Is there a gap in a qubit chain with the move 0111 ↔ 1110?

Each site of an infinite chain has the states |0⟩, |1⟩, and H = Σhᵢ, where hᵢ acts on 4 consecutive sites as P₁, the projector on
P₁: 2|0111⟩ − |1110⟩
Bound Δ, the infimum of the positive spectrum over all finite defects and domain walls between zero-energy states.

All bounds are rounded outwards (lower ones down, upper ones up). The percentage width comes from the printed bounds, as does the percentage after “at least”, which is rounded down.

The moves conserve the count N(1). Up to period 3, the repeating patterns on which no term acts are 0, 1, 01, 001 and 011.

Upper bounds. H maps a finite defect in such patterns only to other shapes and positions of it, and any positive level among these is at least Δ (z is the Bloch phase per step, tried at ±1). A search of hundreds of defects for low levels gave this example:
- …111 0 111… only hops, in steps of 3. On it 5H = 5 − 2z − 2z⁻¹. At z = 1 this is 1/5.

On 5 sites, h₁+h₂ splits the strings on which it acts into connected classes:
00111 01110 11100: [[4,−2,0], [−2,5,−2], [0,−2,1]]/5, eigenvalues 0, 3/5, 7/5
01111 11101 (and 1 more with this spectrum): [[4,−2], [−2,1]]/5, eigenvalues 0, 1

On 7 sites, h₁+h₂+h₃+h₄ has these classes:
0000111 0001110 0011100 0111000 1110000: [[4,−2,0,0,0], [−2,5,−2,0,0], [0,−2,5,−2,0], [0,0,−2,5,−2], [0,0,0,−2,1]]/5, characteristic polynomial x(25x² − 40x + 11)(25x² − 60x + 31), eigenvalues 0, (4 − √5)/5, (6 − √5)/5, (4 + √5)/5, (6 + √5)/5
0001111 0011101 0111001 1110001 (and 3 more with this spectrum): [[4,−2,0,0], [−2,5,−2,0], [0,−2,5,−2], [0,0,−2,1]]/5, characteristic polynomial x(x − 1)(25x² − 50x + 17), eigenvalues 0, (5 − 2√2)/5, 1, (5 + 2√2)/5
0011111 0111011 1110011 (and 6 more with this spectrum): [[4,−2,0], [−2,5,−2], [0,−2,1]]/5, eigenvalues 0, 3/5, 7/5
1011111 1111011 (and 1 more with this spectrum): [[4,−2], [−2,1]]/5, eigenvalues 0, 1

A short certificate, checked exactly, is M = 0.13{h₁,h₂} + 0.15{h₂,h₃} + 0.45{h₃,h₄} + 0.15{h₄,h₅} + 0.12{h₅,h₆} + 0.15{h₁,h₃} + 0.35{h₂,h₄} + 0.35{h₃,h₅} + 0.15{h₄,h₆} + 0.37{h₁,h₄} + 0.26{h₂,h₅} + 0.37{h₃,h₆} + 0.5{h₁,h₅} + 0.5{h₂,h₆} + {h₁,h₆} + 0.12h₁ + 0.13h₂ + 0.22h₃ + 0.22h₄ + 0.13h₅ + 0.12h₆ ≥ 0, with h² = h. The anticommutators have total weight 1 at each distance up to 5, as in H², and farther terms commute and have products ≥ 0. So the translates of M add up to at most H² − 0.06H, and Δ ≥ 0.06.

Lower bounds. Let εₘ be the least nonzero level of m consecutive terms with open ends. Terms more than 3 apart commute, so their products are ≥ 0, and ‖h‖ ≤ 1. Squaring the block and adding its translates, as Knabe did, then gives Δ ≥ (mεₘ − 3²)/(m − 3), which no length below makes positive. More flexibly, a semidefinite program makes Σᵢⱼhᵢhⱼ/(m − |i − j|) − γΣhᵢ/m + Y⊗1 − 1⊗Y ≥ 0 on the block, where Y acts on the excited states of m − 1 terms, within each class of strings that they connect. Over all translates Y cancels and only distant products are missing, so H² ≥ γH and Δ ≥ γ.
m | largest matrix | εₘ ≥ | in the class of | unknowns in Y | γ | seconds
4 | 5 | 0.3527 | 0000111 | 18 | 0.199999 | 0.07
5 | 6 | 0.3071 | 00000111 | – | not run | 0.03
6 | 10 | 0.2792 | 000000111 | – | not run | 0.05
7 | 15 | 0.2608 | 0000000111 | – | not run | 0.4
8 | 21 | 0.2482 | 00000000111 | – | not run | 0.2
9 | 28 | 0.2391 | 000000000111 | – | not run | 0.4

What mattered at m = 4. Each version of that inequality is limited by a worst block state (uncertified), whose products at distance 0, 1, … add up to about the best γ, in units of its energy. With Y = 0 it has 50, ≈0, ≈0, 50% of its energy on successive terms (averaged over degenerate states), whereas Y forces equal shares.
version | products by distance | γ
Y = 0 | 1.000, ≈0, ≈0, −1.600 | none
full | 1.000, −0.343, −0.221, −0.236 | 0.199999

So 0.199999 ≤ Δ ≤ 1/5, a width of under 0.001% of the upper bound. The level ε₉ exceeds Δ by at least 19%.